The spin of six strongly repelling electrons on a seven-site cluster with 13 bonds

The seven sites have one orbital each, and the 13 bonds are 1–2–3–4–5, 6–7, 1–4, 1–5, 2–4, 3–5, 3–6, 3–7, 4–6 and 4–7. The Hamiltonian is H = −t Σ hᵢⱼ + U Σ nᵢ↑nᵢ↓, where hᵢⱼ = Σσ (c†ᵢσ cⱼσ + h.c.) hops along a bond. Here t = −1, so energies are in units of |t|.

This finite Hubbard model holds six electrons, and E(S) is its lowest energy with total spin S. Which spin does the ground state have at large U, and from which U on can that be proved?

Each U that suffices for the proof is rounded up, as are bounds marked ≤, and any U up to which a trial state wins is rounded down. Ratios and percentages come from the printed numbers.

The one-electron levels are −2.2722, −1.5128, −1, −0.4584, 0, 1.2816 and 3.9618. The fully polarized state fills the lowest six, for an energy of −3.9618 at any U. There is one hole, and the product of the matrix elements −t is positive around every loop, so Nagaoka's theorem puts that state among the lowest at U = ∞. Let T be the hopping, P project on states with no doubly occupied site, and Q = 1 − P. At U = ∞ only PTP is left.

S | multiplets in P | in Q | lowest of T | lowest of PTP
0 | 35 | 455 | −9.5700 | −3.4974
1 | 63 | 525 | −9.0284 | −3.6856
2 | 35 | 105 | −7.5156 | −3.8332
3 | 7 | 0 | −3.9618 | −3.9618

The septet wins at U = ∞, and since that state feels no repulsion, its energy E* ≈ −3.9618 is an upper bound at every U. For another spin, let γ be the height of PTP above E*, and κ the depth of T below E*, so that Q(H − E*)Q ≥ U − κ. With B = QTP, the Schur complement shows that this spin lies above E* once U > κ + ‖B(PTP − E*)⁻¹B†‖, and more crudely once U > κ + ‖B‖²/γ. For S = 2 the crude value is about 3.5538 + 18.55/0.1286. Keeping all of QHQ gives the exact U at which the spin passes E*. Each value is rounded up and verified (0.2 s in all), and covers every larger U.

S | κ | γ | ‖B‖² | U that suffices: crude | with the resolvent | with all of QHQ
0 | 5.6082 | 0.4644 | 27.06 | 63.9 | 31.4 | 24.5
1 | 5.0666 | 0.2762 | 24.19 | 92.7 | 34.7 | 28.4
2 | 3.5538 | 0.1286 | 18.55 | 148 | 37.3 | 32.5

So the ground state is a septet for every U ≥ 32.5. The crude test asks for 4.6 times that, and the resolvent for 1.15 times. Trial states show where full polarization fails. Moving the top electron to the lowest orbital with its spin reversed gains 3.5538, and costs U times the double occupancy Σ⟨nᵢ↑⟩⟨nᵢ↓⟩ = 0.610×0.090 + 2×0.790×0.229 + 0.752×0.261 + 0.725×0.076 + 2×0.666×0.058 ≈ 0.745. A Gutzwiller factor g on the doubly occupied amplitudes trades one for the other.

g | ⟨T⟩ − E* ≤ | double occupancy ≤ | beats E* for U <
1 | −3.5537 | 0.74462 | 4.77
0.7 | −3.3765 | 0.58826 | 5.73
0.5 | −2.8623 | 0.42161 | 6.78
0.3 | −1.6978 | 0.20787 | 8.16
0.2 | −0.8131 | 0.10445 | 7.78
0.1 | 0.2096 | 0.02834 | never

The best state with one reversed spin beats E* up to U = 32.4. The threshold for full polarization therefore lies between 32.4 and 32.5. The table's best Gutzwiller state gets to 25% of the latter. Uncertified values of E(S) − E*, for the spins that depend on U, are:

U | S = 0 | S = 1 | S = 2
1 | −4.230 | −3.943 | −2.848
2 | −3.078 | −3.001 | −2.233
5 | −1.510 | −1.410 | −1.037
10 | −0.635 | −0.555 | −0.358
20 | −0.101 | −0.118 | −0.083
50 | 0.237 | 0.120 | 0.046
100 | 0.351 | 0.198 | 0.087

Other electron numbers N < 7 go the same way.

N | E* | other S | κ | γ | ‖B‖² | U with the resolvent | with all of QHQ
2 | −3.8060 (S = 0) | 1 | −0.0210 | 0.0210 | 0.00 | 0 | 0
3 | −4.8131 (S = 1/2) | 3/2 | −0.0281 | 0.0281 | 0.00 | 0 | 0
4 | −5.6019 (S = 1) | 0 | 1.9681 | 0.2873 | 23.91 | 20.8 | 15.6
4 | the same | 2 | −0.3585 | 0.3585 | 0.00 | 0 | 0
5 | −5.2434 (S = 5/2) | 1/2 | 3.3266 | 0.3620 | 25.03 | 17.9 | 12.2
5 | the same | 3/2 | 2.2722 | 0.1146 | 19.27 | 52 | 47.9